Ground-state bootstrap of an anharmonic well in a magnetic field

A spinless particle of unit mass and charge moves in ℝ³, with ħ = 1, in a uniform field B = 2 along z. H = ½(p − A)² + V, with A = ½B(−y, x, 0) and
  V = (x² + y² + z²) + 0.1(x² + y² + z²)² − 0.5x² − xyz.
Bound the ground energy E₀ on both sides.

Bounds, including those on V and trial energies, are rounded outwards (lower ones down, upper ones up). Widths, growth factors and percentages come from the printed numbers, and keep two significant digits.

Expanded,
  H = 0.5p_x² + 0.5p_y² + 0.5p_z² − xp_y + yp_x + 0.1x⁴ + 0.2x²y² + 0.2x²z² + 0.1y⁴ + 0.2y²z² + 0.1z⁴ − xyz + x² + 1.5y² + z².
Means are averaged over the symmetries (x, y) → (−x, −y); (y, z) → (−y, −z) with complex conjugation. The equations of motion are
  i[H, x] = p_x + y
  i[H, y] = p_y − x
  i[H, z] = p_z
  i[H, p_x] = p_y − 0.4x³ − 0.4xy² − 0.4xz² + yz − 2x
  i[H, p_y] = −p_x − 0.4x²y − 0.4y³ − 0.4yz² + xz − 3y
  i[H, p_z] = −0.4x²z − 0.4y²z − 0.4z³ + xy − 2z
and stationarity gives
  O = xy: ⟨xp_y⟩ + ⟨yp_x⟩ − ⟨x²⟩ + ⟨y²⟩ = 0
  O = xp_x: ⟨p_x²⟩ + ⟨xp_y⟩ + ⟨yp_x⟩ − 0.4⟨x⁴⟩ − 0.4⟨x²y²⟩ − 0.4⟨x²z²⟩ + ⟨xyz⟩ − 2⟨x²⟩ = 0
  O = yp_y: ⟨p_y²⟩ − ⟨xp_y⟩ − ⟨yp_x⟩ − 0.4⟨x²y²⟩ − 0.4⟨y⁴⟩ − 0.4⟨y²z²⟩ + ⟨xyz⟩ − 3⟨y²⟩ = 0
  O = zp_z: ⟨p_z²⟩ − 0.4⟨x²z²⟩ − 0.4⟨y²z²⟩ − 0.4⟨z⁴⟩ + ⟨xyz⟩ − 2⟨z²⟩ = 0
No operator lowers the ground energy, so ⟨O†[H, O]⟩ ≥ 0:
  O = x − iy: −⟨xp_y⟩ + ⟨yp_x⟩ + ⟨x²⟩ + ⟨y²⟩ + 1 ≥ 0
  O = p_x + ip_y: −⟨p_x²⟩ − ⟨p_y²⟩ + 0.4⟨x³p_y⟩ − 0.4⟨x²yp_x⟩ + 0.4⟨xy²p_y⟩ + 0.4⟨xz²p_y⟩ − 0.4⟨y³p_x⟩ − 0.4⟨yz²p_x⟩ + ⟨xzp_x⟩ − ⟨yzp_y⟩ + 2⟨xp_y⟩ − 3⟨yp_x⟩ + 0.8⟨x²⟩ + 0.8⟨y²⟩ + 0.4⟨z²⟩ + 2.5 ≥ 0
  O = p_x − ip_y: ⟨p_x²⟩ + ⟨p_y²⟩ − 0.4⟨x³p_y⟩ + 0.4⟨x²yp_x⟩ − 0.4⟨xy²p_y⟩ − 0.4⟨xz²p_y⟩ + 0.4⟨y³p_x⟩ + 0.4⟨yz²p_x⟩ − ⟨xzp_x⟩ + ⟨yzp_y⟩ − 2⟨xp_y⟩ + 3⟨yp_x⟩ + 0.8⟨x²⟩ + 0.8⟨y²⟩ + 0.4⟨z²⟩ + 2.5 ≥ 0
  O = p_x − ix: −⟨p_x²⟩ + ⟨xp_y⟩ − ⟨yp_x⟩ − 0.4⟨x⁴⟩ − 0.4⟨x²y²⟩ − 0.4⟨x²z²⟩ + ⟨xyz⟩ − 1.4⟨x²⟩ + 0.2⟨y²⟩ + 0.2⟨z²⟩ + 1.5 ≥ 0
  O = p_z − iz: −⟨p_z²⟩ − 0.4⟨x²z²⟩ − 0.4⟨y²z²⟩ − 0.4⟨z⁴⟩ + ⟨xyz⟩ + 0.2⟨x²⟩ + 0.2⟨y²⟩ − 1.4⟨z²⟩ + 1.5 ≥ 0
Products of x and p are Weyl-ordered.

The lowest Landau level and V ≥ −0.001, which a sum of squares proves, give E₀ ≥ 0.999. With mixed moments, H equals 2.34 + Σ v†Gv, where the positive pivots of G's Gaussian elimination show that it is a sum of squares:
  v = (y², x² + z², 1), G = [0.1, 0.0615, −0.07; 0.0615, 0.1, −0.085; −0.07, −0.085, 0.089], pivots ≈ 0.10, 0.062, 0.012
    v†Gv = 0.1x⁴ + 0.123x²y² + 0.2x²z² + 0.1y⁴ + 0.123y²z² + 0.1z⁴ − 0.17x² − 0.14y² − 0.17z² + 0.089
  v = (p_z, ixy, iz), G = [0.5, 0.187, −0.764; 0.187, 0.077, −0.286; −0.764, −0.286, 1.17], pivots ≈ 0.50, 0.0071, 0.0026
    v†Gv = 0.5p_z² + 0.077x²y² − 0.572xyz + 1.17z² − 0.764
  v = (p_y, ip_x, yz, iy, x), G = [0.5, −0.3, 0, −0.903, −0.5; −0.3, 0.5, −0.147, 0.5, 0.762; 0, −0.147, 0.077, 0.019, −0.214; −0.903, 0.5, 0.019, 1.64, 0.842; −0.5, 0.762, −0.214, 0.842, 1.17], pivots ≈ 0.50, 0.32, 0.0095, 0.0037, 0.0025
    v†Gv = 0.5p_x² + 0.5p_y² − xp_y + yp_x + 0.077y²z² − 0.428xyz + 1.17x² + 1.64y² − 1.665
So E₀ ≥ 2.34.

By themselves, squares O†O with O above weight 2 add nothing, since their leading terms can't cancel. They count in the rows that impose both ⟨O†O⟩ ≥ 0 and ⟨O†[H, O]⟩ ≥ 0. The weights are 1 for x, y and z and 2 for each momentum. The table has the least and greatest ⟨H⟩ that the constraints allow, for all O up to a weight, from exactly checked semidefinite duals. The width between them is relative to E₀ − min V ≈ 2.42.

constraints | free moments | lower | upper | width | seconds
squares only | 21 | 2.360 | none | — | 0.03
both, weight 2 | 17 | 2.360 | 2.56 | 0.083 | 0.06
both, weight 3 | 50 | 2.41675 | 2.4190 | 9.3×10⁻⁴ | 0.3
both, weight 4 | 113 | 2.41700760 | 2.4170100 | 9.9×10⁻⁷ | 4

A trial state with 24 oscillator states a mode gives E₀ ≤ 2.41700784. With constraints left out at weight 3, each bound's distance from the opposite end of the best interval, [2.41700760, 2.41700784], grows by the factor in brackets:

restriction | lower | upper
momenta appear in no product | 2.4137 (×13) | 2.53 (×57)
no O above weight 2 mixes variables | 2.4145 (×9.7) | 2.447 (×15)
⟨O†[H, O]⟩ ≥ 0 only to weight 2, stationarity kept | 2.360 (×220) | 2.56 (×72)
⟨O†O⟩ only to weight 2 | 2.360 (×220) | 2.54 (×62)

With ⟨H⟩ at most the trial state's energy, the constraints bound other means, beside uncertified values.

mean of | certified at weight 3 | an optimum with squares only
L = xp_y − yp_x | [0.00983, 0.01070] | 0.017
x² + y² | [0.5851, 0.5863] | 0.61
x² − y² | [0.0676, 0.0691] | 0.085
(x² + y²)² | [0.6769, 0.6839] | 0.38

The trial states (x + iy)ᵐ exp(−(x² + y²)/4v − z²/1.24) have energies
  m = 0: 0.25/v + 2300373/3100000 + 2.624v + 0.8v² ≤ 2.433 at v = 0.28
  m = 1: 0.5/v − 799627/3100000 + 5.248v + 2.4v² ≤ 3.186 at v = 0.28
At B = 0, weight 3 and a trial state put the ground energy in [2.10258, 2.10300], so the diamagnetic shift is in [0.314007, 0.314428]. Keeping the zero-field state adds B²⟨x² + y²⟩/8 ≈ 0.3508, which is 12% above the shift's upper bound. In other fields, at weight 3:

B | E₀ | ⟨xp_y − yp_x⟩
1 | [2.1867, 2.1901] | [0.0049, 0.0069]
3 | [2.7469, 2.7484] | [0.0127, 0.0143]
4 | [3.13775, 3.13875] | [0.0149, 0.0162]